Stretching zero-point energy of sulfuryl chloride

Consider the 4 bonds of sulfuryl chloride (SMILES O=S(=O)(Cl)Cl), leaving out all other motion: 1 and 2 are O–S (1.445 Å, a = 2.25 Å⁻¹); 3 and 4 are S–Cl (2.093 Å, a = 1.63 Å⁻¹). With Δrᵢ a bond's extension and aᵢ its Morse parameter, let xᵢ = aᵢΔrᵢ ∈ ℝ, pᵢ = −i∂/∂xᵢ and yᵢ = 1 − exp(−xᵢ). Wilson's kinetic matrix and B3LYP/def2-SVP force constants, rounded and without couplings under 0.4%, give symmetric matrices g and f. In cm⁻¹, H = p·gp + y·fy, with

p·gp = 8(p₁² + p₂²) + 2.68(p₃² + p₄²) − 2.9p₁p₂ − 1.2(p₁p₃ + p₁p₄ + p₂p₃ + p₂p₄) − 0.46p₃p₄,
y·fy = 52100(y₁² + y₂²) + 18500(y₃² + y₄²) + 440(y₁y₃ + y₁y₄ + y₂y₃ + y₂y₄) + 2300y₃y₄.

Bound its lowest eigenvalue E. All claims are about this model, not about experiment.

Bounds, including any figure marked "at least", are rounded outwards (lower ones down, upper ones up); within lower bounds, ε and d·η/2 are rounded up, and the bonds' energies down, while the full N is shrunk slightly. The percentages below come from the printed numbers.

Uncoupled, each bond would be a Morse oscillator with energy √(gᵢᵢfᵢᵢ) − gᵢᵢ/4, in all 2·643.600 + 2·221.996 = 1731.192. Since |2gᵢⱼpᵢpⱼ| ≤ ε(gᵢᵢpᵢ² + gⱼⱼpⱼ²) for ε = |gᵢⱼ|/√(gᵢᵢgⱼⱼ), and likewise for f, paying for the cross terms leaves the shares (0.558, 0.558, 0.654, 0.654) of the gᵢᵢ and (0.984, 0.984, 0.921, 0.921) of the fᵢᵢ. So E ≥ 2·477.27 + 2·172.37 = 1299.28, and with one quantum in bond 3 the next level is at least 1641.4.

Completing a square with any vector field F(x) gives p·gp ≥ div F − F·g⁻¹F. Take F = N(y − η) for a matrix N with diagonal d, so that div F = Σdᵢ(1 − yᵢ), and put η = f⁻¹d/2. What remains is a quadratic form, and

E ≥ tr N − d·η/2 whenever f − Nᵀg⁻¹N ⪰ 0.

For N = diag(523.9, 523.9, 165.5, 165.5) that matrix has the pivots 14600, 9600, 3970, 9.59, and E ≥ 1378.8 − 3.30. The choice N = √(gf) makes the matrix vanish. Its trace is half the sum of the harmonic frequencies 416.4, 449.4, 1174.7, 1403.3, which before their rounding is at least 1721.917. It has d = (641.83, 641.83, 219.13, 219.13) and η = (0.00611, 0.00611, 0.00544, 0.00544), whose unrounded values give d·η/2 ≤ 5.116. A rounded version that passes the test exactly is N = [641.82, −59.84, −13.01, −13.01; −59.84, 641.82, −13.01, −13.01; −38.62, −38.62, 219.12, −5.57; −38.62, −38.62, −5.57, 219.12], which gives 1716.764.

From above, take the product of exp(−bᵢ(1 − mᵢ)xᵢ + bᵢyᵢ), with b = (80.7, 80.7, 83.08, 83.08) and means ⟨y⟩ = m = (0.00615, 0.00615, 0.00553, 0.00553). Its energy is 863.05 (kinetic) + 863.08 (variances) + 5.20 (m·fm). Ritz's method multiplies it by polynomials in y. Each distance below is to the best opposite bound, 1716.801 or 1716.831, relative to the anharmonic correction 5.116.

method | bound | distance | time
N diagonal | ≥ 1375.50 | 6670% | 20 ms
N full (16 entries) | ≥ 1716.801 | 0.59% | 7 ms
degree 0 (1 function) | ≤ 1731.4 | 285% | 30 ms
degree 2 (15 functions) | ≤ 1717.22 | 8.2% | 30 ms
degree 4 (70 functions) | ≤ 1716.843 | 0.82% | 30 ms
degree 6 (210 functions) | ≤ 1716.832 | 0.61% | 50 ms
degree 8 (495 functions) | ≤ 1716.831 | 0.59% | 40 ms

Temple's inequality cannot start, since 1641.4 is 75.4 below the trial energy. So 1716.801 ≤ E ≤ 1716.831 for sulfuryl chloride, and the uncoupled value is too high by at least 14.

Forcing some entries of N to zero, and maximizing its trace again, shows what the 3 kinds of pair with the largest |NᵢⱼNⱼᵢ| are worth; the loss is the fall in the lower bound. Couplings are relative to the geometric mean of the diagonal, and the correlation of the y's is the Ritz state's.

pairs | bonds | in g | in f | correlation | loss
(1,2) | O–S, O–S | −0.181 | 0 | −0.092 | 120
(1,3) (1,4) (2,3) (2,4) | O–S, S–Cl | −0.130 | 0.007 | −0.065 | 110
(3,4) | S–Cl, S–Cl | −0.086 | 0.062 | −0.086 | 9.8

Gaps and ratios use the printed bounds unless stated. Intermediate decimals and uncertified values are each rounded from full precision. The final lower bound is that of the full N, kept to eight decimals. The rounded N that is printed proves less.